Gap at charge neutrality of a Dirac cone in a hexagonal superlattice with plane group p31m

In the infinite plane, H = σ·p + U + mσz with p = −i∇ and

U = −0.1 C₁
m = 0.2 − 0.05 C₂
C₁ = cos x + cos y + cos(x − y)
C₂ = sin(2x − y) − sin(x − 2y) − sin(x + y)

The coordinates are the phases of the reciprocal basis vectors b₁ and b₂, the second anticlockwise of the first, and energies are in units of ħ|b₁| times the cone's velocity. Reciprocal vectors G = (h, j) have integer entries, and |G|² = h² + hj + j². Number the bands in order as …, −1, 1, …, continuing from the bare cones. Bound Δ = min E₁(k) − max E₋₁(k).

Bounds, including those on ‖W‖ and |k| below, are rounded outwards (lower ones down, upper ones up). Percentages and bounds on Δ come from the printed numbers.

Subdivision bounds the two entries of W = U + mσz: −0.11 ≤ 0.2 − 0.1 C₁ − 0.05 C₂ ≤ 0.37 and −0.51 ≤ −0.2 − 0.1 C₁ + 0.05 C₂ ≤ −0.03. So ‖W‖ ≤ 0.51.

H has no lowest level, so a truncated matrix A gives no bound by itself. In the window |E| < 0.64, and for |k| ≤ 0.578, an omitted wave keeps a margin d = |G| − 0.578 − 0.51 − 0.64. If every d is positive, the omitted block of H − E has an inverse between ±1/d, even while W is being switched on. So by the Schur complement, with N states kept, bands −1 and 1 lie between levels N/2 and N/2 + 1 of A − R and the same levels of A + R, where R = Σ W|p⟩⟨p|W/d over the omitted states. A bound counts only if it falls inside the window. Where a coarse search puts the edges:

states | least d | E₋₁ at Γ, in A | certified | E₁ at Γ, in A | certified
14 | (√3 − 0.578) − 1.15 ≈ 0.004 | −0.1950 | not both in the window | 0.1931 | not both in the window
38 | (√7 − 0.578) − 1.15 ≈ 0.92 | −0.19446 | [−0.19448, −0.19444] | 0.19249 | [0.19247, 0.19251]

In A, E₋₁ is too low with 14 states, and E₁ is too high with 14 states. The lattice's symmetries, with the spin turned to match and time reversed for each reflection, leave 1/6 of the zone, a quadrilateral with corners Γ = (0, 0), M = (1/2, 0), M′ = (0, 1/2) and K = (1/3, 1/3).

k | bare cones | E₋₁ | E₁
Γ | 0, 0 | [−0.195, −0.194] | [0.192, 0.193]
M | −0.50, 0.50 | [−0.513, −0.511] | [0.501, 0.504]
K | −0.58, 0.58 | [−0.558, −0.555] | [0.547, 0.550]

A is affine in k. On a triangle, the top Ritz value of A + R in the centre's states up to band −1 is convex, and so greatest at a corner. Six triangles give E₋₁ ≤ −0.145:

corners | top Ritz value there
Γ, (0, 1/4), (1/6, 1/6) | −0.145, −0.301, −0.327
Γ, (1/4, 0), (1/6, 1/6) | −0.145, −0.301, −0.327
(0, 1/4), M′, (1/6, 1/6) | −0.307, −0.503, −0.325
(1/6, 1/6), M′, K | −0.333, −0.490, −0.539
(1/6, 1/6), M, K | −0.333, −0.490, −0.539
(1/4, 0), M, (1/6, 1/6) | −0.307, −0.503, −0.325

For E₁, add to A − R a large multiple of the projector on the centre's states up to band −1. By its rank, the least eigenvalue is still at most the level that bounds E₁. That is concave, and so least at a corner. Six triangles give E₁ ≥ 0.143:

corners | least eigenvalue there
Γ, (0, 1/4), (1/6, 1/6) | 0.143, 0.299, 0.324
Γ, (1/4, 0), (1/6, 1/6) | 0.143, 0.299, 0.324
(0, 1/4), M′, (1/6, 1/6) | 0.305, 0.494, 0.322
(1/6, 1/6), M′, K | 0.330, 0.481, 0.532
(1/6, 1/6), M, K | 0.330, 0.481, 0.532
(1/4, 0), M, (1/6, 1/6) | 0.305, 0.494, 0.322

Conversely, E₋₁ ≥ −0.19448 at Γ and E₁ ≤ 0.19251 there too, so Δ ≤ 0.38699. The slack is the distance to that, as a share of its size. Now bisect the worst cell repeatedly, each half keeping its parent's bound if that is better.

triangles | max E₋₁ ≤ | min E₁ ≥ | Δ ≥ | slack | time
6 + 6 | −0.145 | 0.143 | 0.288 | 26% | 0.1 s
24 + 24 | −0.19428 | 0.19231 | 0.38659 | 0.10% | 0.5 s

So 0.38659 ≤ Δ ≤ 0.38699. Discarding the cells whose bounds rule them out puts the maximum within 0.016 of Γ and the minimum within 0.016 of Γ, up to symmetry.